Delsarte–Yudin bounds for 11 axes on ℝP² with the double-Gaussian potential exp(−4r²) − 0.5 exp(−12r²)

N = 11 undirected axes in ℝ³ act as classical particles. Two at an angle θ have the distance r = sin θ. The energy E sums exp(−4r²) − 0.5 exp(−12r²) over all 55 pairs, and E₀ is its minimum. Particles may coincide.

Bounds are rounded outwards (lower ones down, upper ones up). Gaps and the slack on the trial come from the printed bounds.

Write exp(−4r²) − 0.5 exp(−12r²) as f(t), with t = cos²θ. The zonal polynomials of ℝP² are P₁ = (3t − 1)/2, P₂ = (35t² − 30t + 3)/8, P₃ = (231t³ − 315t² + 105t − 5)/16, P₄ = (6435t⁴ − 12012t³ + 6930t² − 1260t + 35)/128, P₅ = (46189t⁵ − 109395t⁴ + 90090t³ − 30030t² + 3465t − 63)/256, … By the addition theorem, each structure factor S_k = 1 + (2/11) Σ_pairs P_k(t) is a sum of squares. For h = Σ c_k P_k,
E = 60.5 c₀ − 5.5 h(1) + Σ_pairs (f − h) + 5.5 Σ_(k≥1) c_k S_k,
so E₀ ≥ 60.5 c₀ − 5.5 h(1) if h ≤ f and c₁, c₂, … ≥ 0. Numerically f = 0.129 + 0.325 P₁ + 0.156 P₂ + 0.00129 P₃ − 0.0437 P₄ − 0.0354 P₅ − 0.0190 P₆ + … The negative P₄ term rules out h = f.

Linear programs find h, and interval arithmetic proves h ≤ f. The dual optimum (uncertified) gives a particle w partners at each contact point t, and its first negative S_k shows the least degree worth trying next.
degree | t (w) with w ≥ 0.01 | f(t) | lower bound | next S_k ≤ −0.002 (k ≤ 30) | seconds
1 | 0.267 (10) | 0.053 | 2.92 | S₂ = −2.1 | 0.04
2 | 0 (4), 0.444 (5.9), 1 (0.03) | 0.018, 0.108, 0.5 | 3.999 | S₃ = −0.33 | 0.02
3 | 0 (3.9), 0.429 (6), 1 (0.1) | 0.018, 0.101, 0.5 | 4.001 | S₅ = −0.44 | 0.05
5 | 0.007 (4.1), 0.437 (5.9), 1 (0.08) | 0.019, 0.105, 0.5 | 4.0139 | – | 0.06

The best of 300 descents has, numerically, the point group D5d, 3 kinds of site (5 + 5 + 1) and the Delaunay coordinations 5 (×6), 6 (×5). Its pairs lie at t = 0.005 (×5), 0.006 (×10), 0.040 (×5), 0.113 (×5), 0.316 (×5), 0.416 (×5), 0.487 (×5), 0.501 (×10), 0.543 (×5), where f = 0.01869, 0.01876, 0.02149, 0.02881, 0.06482, 0.09639, 0.1272, 0.1344, 0.1585 (at the unrounded t). Its S_k start 0.00023, 0.00075, 0.029, 2.7, 0.97, 0.17. Its verified energy gives 4.0139 ≤ E₀ ≤ 4.1106. Random positions average 7.085, so the correlation energy (the amount that the upper bound saves) is 2.974. Relative to the correlation energy, the gap is 40% at degree 1, 3.8% at 2, 3.7% at 3 and 3.3% at 5.

A short certificate is exactly
h = 0.1113 + 0.273 P₁ + 0.115 P₂,
with h ≤ f proved on 8 subintervals. It has h(1) = 0.4993 against f(1) = 0.5, so E₀ ≥ 3.987. Its slack on the trial is 0.124. From unrounded values, the S_k supply 0.7% of that. The table shares out the rest, assigning the trial's pairs to the nearest local minimum of f − h.
t | P₁, P₂ | f | h | pairs | share of slack
0 | −0.5, 0.375 | 0.0183 | 0.0179 | 25 | 53.9%
0.444 | 0.166, −0.428 | 0.1075 | 0.1075 | 30 | 45.4%
1 | 1, 1 | 0.5000 | 0.4993 | 0 | 0%

The same h gives E₀ ≥ 0.05565N² − 0.24965N for every N.
N | lower | trial's sites × occupancy | upper
9 | 2.2608 | 9×1 | 2.3433
10 | 3.0685 | 10×1 | 3.1286
11 | 3.987 | 11×1 | 4.1106
12 | 5.017 | 1×2 + 10×1 | 5.257
13 | 6.159 | 3×2 + 7×1 | 6.412